The ground-state spin of spins 2 on a tube of 5 stacked triangles

All 15 sites have spin s = 2. H = Σ J Sᵢ·Sⱼ over 27 bonds:
J = 3 on 1–4, 2–5, 3–6, 10–13, 11–14, 12–15
J = 2 on 1–2, 1–3, 2–3, 4–5, 4–6, 5–6, 10–11, 10–12, 11–12, 13–14, 13–15, 14–15
J = 1 on 4–7, 5–8, 6–9, 7–8, 7–9, 7–10, 8–9, 8–11, 9–12
Without diagonalizing, which total spin from 0 to 30 has the least energy E(S)? M is the total Sᶻ.

Bounds are rounded outwards (lower ones down, upper ones up). Differences and the percentage come from the printed bounds.

Lieb–Mattis fails on the loop 1–2–3–1, with its 3 antiferromagnetic bonds. A best collinear state turns 2, 4, 6, 8, 10, 12, 14 down and frustrates 1–3, 4–6, 7–9, 10–12, 13–15, for an energy −204 + 2×36 = −132 and |M| = 2. A matrix-product state certifies E(0) ≤ −177.68. Any sector with a lower bound above that is out.

Split H − 7M into solvable pieces, whose minima add up to a lower bound. S(A) sums the spins on the sites A, and a ⊗ b → c gives the sizes of two spins and of their sum. M′ is a piece's own M:
  3 S₁·S₄ − 3M′ is least at 2 ⊗ 2 → 0: 3×(−6) − 3×0 = −18; likewise S₂·S₅, S₃·S₆, S₁₀·S₁₃, S₁₁·S₁₄ and S₁₂·S₁₅
  S₄·S₇ − 2M′ is least at 2 ⊗ 2 → 1: −5 − 2×1 = −7; likewise S₅·S₈, S₆·S₉, S₇·S₁₀, S₈·S₁₁ and S₉·S₁₂
  S(1,2,3)² − 4M′ is least at spin 1: 2 − 4×1 = −2; likewise S(13,14,15)²
  S(4,5,6)² − 2M′ is least at spin 0: 0 − 2×0 = 0; likewise S(10,11,12)²
  0.5 S(7,8,9)² − 3M′ is least at spin 2: 0.5×6 − 3×2 = −3
The pieces' fields total 4 + 3 = 7 on 1, 2, 3, 13, 14, 15; 3 + 2×2 = 7 on 4…12. Subtract the squares' s(s+1) terms, 81. The sum is −6×18 − 6×7 − 2×2 − 3 − 81 = −238, so at M = S, E(S) ≥ −238 + 7S. That reaches −177.68 at S ≈ 8.62, and excludes S ≥ 9.

A moment bound minimizes ⟨H⟩ requiring only ⟨O†O⟩ ≥ 0 for spin polynomials O of a given degree (at degree 3, scalars and vectors on connected sites), and that S² acts as S(S+1) in the moments used. Optimality adds two facts about a sector's lowest state: ⟨[H, Sᵢ·Sⱼ×Sₖ]⟩ = 0, and ⟨[O, [H, O]]⟩ ≥ 0 for O = Σ c Sᵢ·Sⱼ. Certified bounds on E(S) (costs are for S = 0), with a dash where one wasn't run:
S | multiplets | degree 1 (15 moments, <0.1 s) ≥ | degree 2 (547, 1 s) ≥ | + optimality (547, 1 s) ≥ | + degree 3 (2704, 13 s) ≥ | trial ≤
0 | 3.5×10⁷ | −225.01 | −181.21 | −180.75 | −178.32 | −177.68
1 | 1.0×10⁸ | −224.30 | −180.50 | −180.04 | −177.65 | −176.79
2 | 1.6×10⁸ | −222.89 | −179.09 | −178.60 | −176.24 | –
3 | 2.0×10⁸ | −220.77 | −176.96 | – | – | –
4 | 2.3×10⁸ | −217.94 | −174.09 | – | – | –
5 | 2.4×10⁸ | −214.41 | −170.46 | – | – | –
6 | 2.3×10⁸ | −210.15 | −166.08 | – | – | –
7 | 2.2×10⁸ | −205.18 | −160.92 | – | – | –
8 | 1.9×10⁸ | −199.47 | −154.99 | – | – | –
The spins not listed are already excluded.

Degree 1 removes none; degree 2 removes S = 3 to 8; optimality removes none; degree 3 removes S = 1 and 2. E(0) is enclosed to 0.64 (0.36% of 177.68). So the ground state has S = 0, and not the collinear 2. The lowest level of another spin lies between −177.65 + 177.68 = 0.03 and −176.79 + 178.32 = 1.53 higher. In H − hM, no higher spin crosses before h = 0.03.

Uncertified, symmetrized ⟨Sᵢ·Sⱼ⟩ at S = 0 in the last relaxation (trial state in brackets), for one bond of each symmetry class: −2.36 (−2.35) on 1–2, −5.10 (−5.09) on 1–4, −2.23 (−2.22) on 4–5, −3.99 (−3.98) on 4–7, −2.48 (−2.46) on 7–8.